Enclosing the natural occupation numbers of MgH₃⁻

MgH₃⁻ is trigonal planar, in the yz plane with one bond along z. It has Mg–H = 1.80 Å. Ĥ is the Coulomb Hamiltonian of 6 electrons (10 more are frozen) in 7 orbitals: 3a₁′² 2e′⁴ of Hartree–Fock (RHF) in aug-cc-pVDZ, and the 4 virtual combinations closest to the ANO-RCC-MB space. Its rounded integrals define a finite-basis problem, not the continuum one. Energies are in mEh, with totals counted from E(RHF) = −201.310 Eh. The Fock levels are 3a₁′ −236 (58% on H), 2e′ −158 (67% on H), 2a₂″ 264 (100% on Mg), 4a₁′ 501 (58% on Mg) and 3e′ 534 (67% on Mg). Percentages are uncertified weights of orbitals on sets of like atoms and, below, of vectors in excitations i → a of the RHF determinant (only the largest are listed).

ψ is the lowest of 152 ¹A₁ states (in C₂v), and n₁ ≥ … ≥ n₇ are the eigenvalues of its spin-summed one-electron density matrix. Given sharp floors L under its energy and β under the next level, bound them from the energies E and occupations of trial states φ: the normalized Møller–Plesset wavefunctions through a given order. Bounds are rounded outwards. Widths are taken from the printed bounds; other table entries, intermediate steps and diagnostics use unrounded values.

As an exception, sums of occupations come from their rounded bounds. The margin (±) from Weyl's inequality is rounded up.

The second ¹A₁ level (46% 2e′² → 2a₂″²), rounded down, is β = 343. A verified Cholesky factorization of Ĥ − β plus a rank-one term proves that only ψ lies below it (this step needs the whole matrix, and is not timed below). A converged Temple bound gives L ≈ −33.590. By Eckart, the angle between φ and ψ has sin²θ ≤ (E − L)/(β − L). Half of any orbital's occupation is a probability, sin²α, and no measurement separates two states by more than their angle, so α moves by at most θ. By min–max this holds for each n_k.

Order 2 lies 1.0644 above L, so θ ≤ arcsin √(1.0644/376.590) ≈ 0.05319. Its n₄ = 0.0254 has α = 0.1129, so ψ's lies between 2 sin²(0.1129 − θ) and 2 sin²(0.1129 + θ), in [0.007, 0.055]. Its n₃ = 1.9799 has α = 1.4704, so ψ's lies between 2 sin²(1.4704 − θ) and 2 sin²(1.4704 + θ), in [1.953, 1.996]. Weyl's inequality with the trace distance gives only n₄ = 0.0254 ± 0.107, which does not even prove it positive. The last column divides by the uncertified true n₄ = 0.0360.
φ | dimension | ms to find φ | E − L | θ ≤ | true θ (uncertified) | n₃ of φ | of ψ | n₄ of φ | of ψ | width/n₄
RHF | 1 | <0.1 | 33.6 | 0.304 | 0.20 | 2 | [1.821, 2] | 0 | [0, 0.179] | 5.0
order 1 | 35 | 0.4 | 5.39 | 0.120 | 0.084 | 1.9892 | [1.925, 2] | 0.0135 | [0, 0.081] | 2.2
order 2 | 130 | 0.5 | 1.06 | 0.0532 | 0.038 | 1.9799 | [1.953, 1.996] | 0.0254 | [0.007, 0.055] | 1.3
order 3 | 152 | 0.6 | 0.236 | 0.0251 | 0.018 | 1.9752 | [1.962, 1.986] | 0.0314 | [0.020, 0.046] | 0.72
order 4 | 152 | 0.7 | 0.0566 | 0.0123 | 0.0089 | 1.9731 | [1.967, 1.979] | 0.0340 | [0.027, 0.041] | 0.39
order 6 | 152 | 0.9 | 0.00380 | 0.00318 | 0.0024 | 1.9717 | [1.9701, 1.9732] | 0.0357 | [0.0339, 0.0374] | 0.097
order 8 | 152 | 1 | 0.000293 | 0.000883 | 0.00067 | 1.9714 | [1.97096, 1.97181] | 0.0360 | [0.03549, 0.03644] | 0.026

With order 8's θ ≤ 0.000883:
occupation | φ's natural orbital | in φ | α | in ψ
n₁ | 100% 3a₁′ | 1.97895 | 1.46802 | [1.97858, 1.97931]
n₂, n₃ | 100% 2e′ | 1.97139 | 1.45090 | [1.97096, 1.97181]
n₄ | 100% 4a₁′ | 0.03596 | 0.13450 | [0.03549, 0.03644]
n₅, n₆ | 100% 3e′ | 0.01977 | 0.09960 | [0.01942, 0.02013]
n₇ | 100% 2a₂″ | 0.00277 | 0.03721 | [0.00263, 0.00291]

The weak occupations, from n₄ on, add up to [0.0769, 0.0797], while 6 less the others gives [0.0770, 0.0795]. Between 0.02 and 1.98, a common rule for choosing active orbitals, lie n₁ to n₄, and n₅ and n₆ remain undecided. Lowering L by 0.1 would widen n₄ to [0.027, 0.046], by 1 to [0.013, 0.069] and by 10 to [0, 0.171].

Varying Mg–H, with new orbitals, order 8 gives:
Mg–H | E − L | β − L | θ ≤ | n₃ of φ | of ψ | n₄ of φ | of ψ
1.60 Å | 0.000193 | 388 | 0.000705 | 1.9753 (2e′) | [1.97503, 1.97566] | 0.0285 (4a₁′) | [0.02816, 0.02884]
1.80 Å | 0.000293 | 377 | 0.000883 | 1.9714 (2e′) | [1.97096, 1.97181] | 0.0360 (4a₁′) | [0.03549, 0.03644]
2.10 Å | 0.000735 | 324 | 0.00151 | 1.9596 (2e′) | [1.9587, 1.9605] | 0.0552 (4a₁′) | [0.0541, 0.0562]
2.40 Å | 0.00211 | 251 | 0.00291 | 1.9401 (2e′) | [1.9380, 1.9421] | 0.0864 (4a₁′) | [0.0840, 0.0888]
2.90 Å | 0.0113 | 148 | 0.00875 | 1.8858 (2e′) | [1.877, 1.894] | 0.1748 (4a₁′) | [0.165, 0.185]

So n₄ rises at each step from 1.60 Å to 2.90 Å.